A strict-correlation bound on the ground state of three electrons hopping on 8 sites of a triangular lattice

A finite lattice model has three spin-polarized electrons, at most one per site. Along two unit vectors at 60°, the sites are A (2,0), B (1,1), C (2,1), D (3,1), E (4,1), F (0,2), G (1,2), H (2,2):

    A
   B C D E
  F G H

The Coulomb pair energy 100/r is rounded to w = 100, 58, 50, 38, 33, 28 at squared distances r² = 1, 3, 4, 7, 9, 13. An attraction −w to A (−140 on the site itself) gives the rounded site energies v = A −140, B −100, C −100, D −58, E −38, F −50, G −58, H −50. With n_i counting the particles on site i, the Hamiltonian is Ĥ = T + Σ v_i n_i + W, where W is the total repulsion and T hops with amplitude −t = −50 along the bonds AB, AC, BC, BF, BG, CD, CG, CH, DE, DH, FG, GH. E₀ is its lowest eigenvalue.

Bounds are rounded outwards (lower ones down, upper ones up). Gaps come from the printed numbers.

The pair energies are
    B   C   D   E   F   G   H
A 100 100  58  38  50  58  50
B     100  50  33 100 100  58
C         100  50  58 100 100
D             100  38  58 100
E                  28  38  58
F                     100  50
G                         100

Upper bounds. Without hopping, the best configuration (list of occupied sites) is AEF, with repulsion 38 + 50 + 28 = 116 and site energy −228, so E₀ ≤ −112. A trial vector from diagonalizing 56 states gives E₀ ≤ −337.22, with ⟨n⟩ = A 0.84, B 0.30, C 0.23, D 0.44, E 0.28, F 0.38, G 0.33, H 0.21 (rounding makes them total 3.01). Gaps are relative to the 225.22 that hopping gains.

Lower bounds. For any potential u, Ĥ = (T + Σ (v_i + u_i) n_i) + (W − Σ u_i n_i). The first part describes free fermions, and is at least the sum of its lowest filled levels, which are rounded down here. The second is classical, and is at least its minimum over the 56 configurations.
1. Take u = 0. The filled levels sum to −260.64 − 147.56 − 127.22 = −535.42. The classical minimum is 116, at AEF. So E₀ ≥ −419.42 (gap 36%).
2. Take u = −v, which leaves bare hopping. The filled levels sum to −173.26 − 75.48 − 30.91 = −279.65. The classical minimum is 116 − 228 = −112, at AEF. So E₀ ≥ −391.65 (gap 24%).
3. Take the mean field of the trial occupations, Σ_{j≠i} w_ij ⟨n_j⟩, rounded and shifted: u = (5, 88, 115, 36, 0, 20, 64, 62). The filled levels sum to −199.88 − 117.57 − 91.20 = −408.65. The classical minimum is 183 − 203 = −20, at BCE. So E₀ ≥ −428.65 (gap 41%).
4. Maximize over u, which is Kohn–Sham theory with the strictly correlated functional, and round: u = (83, 92, 102, 40, 0, 34, 62, 44). The filled levels sum to −182.75 − 96.04 − 63.62 = −342.41. The classical minimum is 208 − 219 = −11, at ABH (tied with ACF, ADF, ADG, AEG, AFH and BCE). So E₀ ≥ −353.41 (gap 7.2%).

Before u is rounded, mixtures of the free ground states and of the classical minima share one density, A 0.77, B 0.30, C 0.27, D 0.43, E 0.28, F 0.35, G 0.35, H 0.25 (uncertified). The determinant of the filled levels is itself a trial state, with energy at most −334.1. The gap of 16.19 has two sources: the trial vector lies 2.41 above step 4's sum of levels and 13.78 above its classical minimum. Eight of the vector's likeliest configurations are
configuration | repulsion W | Σu | W − Σu above its minimum | probability
ADF | 58 + 50 + 38 = 146 | 157 | 0 | 0.118
ADG | 58 + 58 + 58 = 174 | 185 | 0 | 0.117
ABD | 100 + 58 + 50 = 208 | 215 | 4 | 0.088
AEG | 38 + 58 + 38 = 134 | 145 | 0 | 0.076
AFH | 50 + 50 + 50 = 150 | 161 | 0 | 0.064
AEF | 38 + 50 + 28 = 116 | 117 | 10 | 0.054
ACF | 100 + 50 + 58 = 208 | 219 | 0 | 0.047
ABE | 100 + 38 + 33 = 171 | 175 | 7 | 0.047

Changing the hopping, with u optimized anew and each gap relative to that hopping's gain:
t | E₀ ≥, with u = 0 | E₀ ≥, best u | E₀ ≤ | gap
2 | −224.5 | −113.942 | −113.823 | 6.5%
5 | −227.0 | −122.66 | −121.41 | 13%
20 | −270.6 | −193.31 | −183.69 | 13%
50 | −419.5 | −353.41 | −337.22 | 7.2%
200 | −1248.3 | −1182.55 | −1163.21 | 1.8%